Can the atom τ⁺μ⁻ bind an electron?

With rounded mass ratios and Coulomb forces alone, (τ⁺, μ⁻, e⁻) has masses 3480, 207 and 1 and charges 1, −1 and −1. In the 3D continuum (ħ = 1),
H = p₁²/6960 + p₂²/414 + p₃²/2 − 1/r₁₂ − 1/r₁₃ + 1/r₂₃.
E is the bottom of the spectrum at zero total momentum.

Bounds within the proof are rounded outwards (lower ones down, upper ones up), with their coefficients rounded in the safe direction. Percentages come from the printed numbers.

1. Splitting off the atom. The atom's reduced mass is at least 195, so its ground state φ lies at least 73.125 below its other states. Particle 3, at R from the atom's centre of mass, has a reduced mass M < 1 and feels W = 1/r₂₃ − 1/r₁₃. Write ψ = φ·f(R) + χ, with χ orthogonal to φ at each R. The energy above the atom is then χ's part, f's part and their cross term. Without the repulsion, particle 3's kinetic energy and attraction are at least the hydrogenic −M/2. So χ's part is at least 72.625‖χ‖².

2. The static potential. In φ, particles 1 and 2 form clouds e^(−6960r) and e^(−414r) about the centre of mass, so W averages to (3480 + 1/R)e^(−6960R) − (207 + 1/R)e^(−414R). With x = 207R the negative term is x(1 + x)e^(−2x)/(207R²) < 0.3/(207R²), so the average is above −0.0015/R².

3. The coupling. With t = r/R, R²/|R − r|² averages over directions to Σ t^(2ℓ)/(2ℓ + 1) for t < 1, and to Σ t^(−2ℓ−2)/(2ℓ + 1) for t > 1. The ℓ = 0 term is at most 1, and the rest integrate over ln r to Σ 1/(2ℓ(ℓ + 1)) = 1/2. A cloud e^(−2x) has the weight 4x³e^(−2x) ≤ 13.5e^(−3) < 0.68 per unit of ln r. So each term of W has a mean square below (1 + 0.68/2)/R², and, as their signs differ, ⟨W²⟩ < 2.68/R². Using up χ's margin, 2|⟨χ|W|φf⟩| ≤ 72.625‖χ‖² + 0.0370∫f²/R², since 2.68/72.625 ≤ 0.0370.

4. Hardy's inequality. The kinetic energy of f is at least ∫f²/(8R²), and 0.0015 + 0.0370 < 1/8. So no state lies below the atom, while spreading f out approaches it.

Result: E is exactly the atom's energy, −3480·207/(2·3687) ≈ −97.69, so nothing binds. The proof uses 30.8% of Hardy's term. It would still work for a third particle of mass 3.2, as 0.0015 + 2.68/(73.125 − 3.2/2) ≤ 1/(8·3.2).

Second case. With rounded mass ratios and Coulomb forces alone, (τ⁺, μ⁻, e⁺) has masses 3480, 207 and 1 and charges 1, −1 and 1. In the 3D continuum (ħ = 1),
H = p₁²/6960 + p₂²/414 + p₃²/2 − 1/r₁₂ + 1/r₁₃ − 1/r₂₃.

1. Splitting off the atom. The atom's reduced mass is at least 195, so its ground state φ lies at least 73.125 below its other states. Particle 3, at R from the atom's centre of mass, has a reduced mass M < 1 and feels W = 1/r₁₃ − 1/r₂₃. So χ's part is at least 72.625‖χ‖².

2. The static potential. In φ, particles 1 and 2 form clouds e^(−6960r) and e^(−414r) about the centre of mass, so W averages to (207 + 1/R)e^(−414R) − (3480 + 1/R)e^(−6960R). That's positive, as the attracting cloud is the wider.

3. The coupling. As in the last case.

4. Hardy's inequality. The kinetic energy of f is at least ∫f²/(8R²), and 0.0370 < 1/8.

Result: E is exactly the atom's energy, −3480·207/(2·3687) ≈ −97.69, so nothing binds. The proof uses 29.6% of Hardy's term. It would still work for a third particle of mass 3.3, as 2.68/(73.125 − 3.3/2) ≤ 1/(8·3.3).